Bounds on the magnetization curve of the spin-1/2 Heisenberg antiferromagnet on the stacked martini lattice, J = (1, 1, 1, 1)

Spins 1/2 sit on the infinite stacked martini lattice (identical layers directly above each other). Its 3D cell has four sites (A1 to A3, B), and B(0,−1,0) is B shifted by (0,−1,0) cells. Each cell's ten bonds form four symmetry classes:
class 1, J₁ = 1: A1–A2, A1–A3, A2–A3 (in a layer, making triangles)
class 2, J₂ = 1: A1–B(0,−1,0), A2–B(−1,0,0), A3–B (in a layer, making three-arm stars)
class 3, J₃ = 1: A1–A1(0,0,1), A2–A2(0,0,1), A3–A3(0,0,1) (between layers, making chains)
class 4, J₄ = 1: B–B(0,0,1) (between layers, making chains)
H = Σ J Sᵢ·Sⱼ − h Σ Sᶻᵢ counts each bond once, with ħ = 1. Bound the ground-state energy per site e at every h ≥ 0, and the field h* at which all spins become polarized.

Decimal bounds and ranges are rounded outwards (lower ends down, upper ends up). Gaps and the trial energy's size come from the rounded bounds.

Let c₁, c₂, c₃, c₄ be the mean of ⟨S·S⟩ over each class, and m that of ⟨Sᶻ⟩, which by site letter is m = (3/4)m(A) + (1/4)m(B). Then e = (3/4)c₁ + (3/4)c₂ + (3/4)c₃ + (1/4)c₄ − hm. A piece with total spin T has Tᶻ ≤ T, so any rising line under its levels, plotted against T, is an operator inequality in Tᶻ. Averaged over the piece's symmetry copies, it holds for these means in any state. S₁, S₂, … are a piece's spins as listed, and a sum of spins shares its letter with its quantum number.

The bond A1–A2 has levels −3/4, 1/4 at T = 0, 1, so c₁ ≥ max[−3/4, 2m(A) − 3/4].
The bond A1–B(0,−1,0) likewise gives c₂ ≥ max[−3/4, m(A) + m(B) − 3/4].
The bond A1–A1(0,0,1) likewise gives c₃ ≥ max[−3/4, 2m(A) − 3/4].
The bond B–B(0,0,1) likewise gives c₄ ≥ max[−3/4, 2m(B) − 3/4].
(a) On the triangle {A1, A2, A3}, T = S₁+S₂+S₃ gives S₁·S₂ + S₁·S₃ + S₂·S₃ = (1/2)T(T+1) − 9/8. Its lowest level for each T is −3/4, 3/4 at T = 1/2, 3/2, and Tᶻ averages to 3m(A). So
  3c₁ ≥ max[−3/4, (9/2)m(A) − 3/2].
(b) On the four-arm star {B, A3, A1(0,1,0), A2(1,0,0), B(0,0,1)}, K = S₂+S₃+S₄+S₅ and T = S₁+K give S₁·K = (1/2)T(T+1) − (1/2)K(K+1) − 3/8. Its lowest level for each T is −1, −3/2, 1 at T = 1/2, 3/2, 5/2, and Tᶻ averages to 3m(A) + 2m(B). So
  3c₂ + c₄ ≥ max[−3/2, (15/2)m(A) + 5m(B) − 21/4].
(c) On the three-arm star {A1, A1(0,0,1), A1(0,0,−1), B(0,−1,0)}, K = S₂+S₃+S₄ and T = S₁+K give S₁·K = (1/2)T(T+1) − (1/2)K(K+1) − 3/8. Its lowest level for each T is −3/4, −5/4, 3/4 at T = 0, 1, 2, and Tᶻ averages to 3m(A) + m(B). So
  c₂ + 2c₃ ≥ max[−5/4, 6m(A) + 2m(B) − 13/4].
(d) On the square {A1, B(0,−1,1), A1(0,0,1), B(0,−1,0)} (opposite corners first), K = S₁+S₂, L = S₃+S₄ and T = K+L give K·L = (1/2)T(T+1) − (1/2)L(L+1) − (1/2)K(K+1). Its lowest level for each T is −2, −1, 1 at T = 0, 1, 2, and Tᶻ averages to 2m(A) + 2m(B). So
  2c₂ + c₃ + c₄ ≥ max[−2, 2m(A) + 2m(B) − 2, 4m(A) + 4m(B) − 3].

Minimizing e under these, with c₁ ≤ 1/4, c₂ ≤ 1/4, c₃ ≤ 1/4, c₄ ≤ 1/4, |m(A)| ≤ 1/2 and |m(B)| ≤ 1/2, gives a broken line:
h | optimal c₁, c₂, c₃, c₄ | optimal m(A), m(B) | e ≥
0 to 6/5 | −1/4, −1/4, −1/2, −3/4 | 1/8, 0 | −15/16 − (3/32)h
6/5 to 2 | −1/4, −5/12, −5/12, −1/4 | 1/6, 1/12 | −7/8 − (7/48)h
2 to 3 | −1/4, −5/12, −5/12, −1/12 | 1/6, 1/6 | −5/6 − (1/6)h
3 to 17/4 | −1/4, −1/4, −5/12, −1/12 | 1/6, 1/3 | −17/24 − (5/24)h
17/4 to 5 | 1/4, −1/4, 1/4, −3/4 | 1/2, 0 | −(3/8)h
above 5 | 1/4, 1/4, 1/4, 1/4 | 1/2, 1/2 | 5/8 − (1/2)h
As e is concave in h, and its slope is at least −1/2, only the corners need proof, each by a positive combination of the inequalities. For example:
  h = 0: e = (1/8)c₄ + (3/4)c₁ + (1/8)(3c₂ + c₄) + (3/8)(c₂ + 2c₃) ≥ −3/32 − 3/16 − 3/16 − 15/32 = −15/16
  h = 3: e = (1/4)(c₂ − m(A) − m(B)) + (1/2)(c₃ − 2m(A)) + (5/12)c₁ + (1/6)(2c₁ − 3m(A)) + (1/4)(2c₂ + c₃ + c₄ − 2m(A) − 2m(B)) ≥ −3/16 − 3/8 − 5/48 − 1/6 − 1/2 = −4/3
  h = 5: e = (3/4)(c₁ − 2m(A)) + (3/4)(c₂ − m(A) − m(B)) + (3/4)(c₃ − 2m(A)) + (1/4)(c₄ − 2m(B)) ≥ −9/16 − 9/16 − 9/16 − 3/16 = −15/8

Trial states give upper bounds. In the cone state the spins have azimuth 0° at A1, 120° at A2, 240° at A3, 60° at B, advancing by 120°, 240° and 180° per cell along the axes, and one polar angle θ. So e ≤ −(17/32) sin²θ + (5/8) cos²θ − (1/2)h cos θ, which is least at cos θ = (8/37)h, up to 1.
State 1 has all spins up: c₁ = 1/4, c₂ = 1/4, c₃ = 1/4, c₄ = 1/4 and m = 1/2, so e ≤ 5/8 − (1/2)h.

The pieces are added one at a time below. Gaps are relative to 0.531, the size of the trial energy at h = 0. The last column is what the inequalities allow once e is at most the trial energy, before that is rounded.
h | e ≥ from bonds | with (a) | with (b) | with (c) | with (d) | e ≤ | gap | m over its saturated value
0 | −1.875 | −1.500 | −1.125 | −0.938 | −0.938 | −0.531 (cone) | 77% | ≤ 0.50
1 | −1.875 | −1.500 | −1.200 | −1.057 | −1.032 | −0.585 (cone) | 84% | ≤ 0.63
2 | −1.875 | −1.500 | −1.275 | −1.228 | −1.167 | −0.747 (cone) | 79% | ≤ 0.76
3 | −1.875 | −1.500 | −1.400 | −1.400 | −1.334 | −1.017 (cone) | 60% | 0.05 to 0.86
4 | −1.875 | −1.625 | −1.575 | −1.575 | −1.542 | −1.396 (cone) | 27% | 0.24 to 0.96

Above h = 5 the lower bound equals the polarized state's energy, so h* ≤ 5. The cone is lower than that state up to h = 37/8. So 4.625 ≤ h* ≤ 5.000.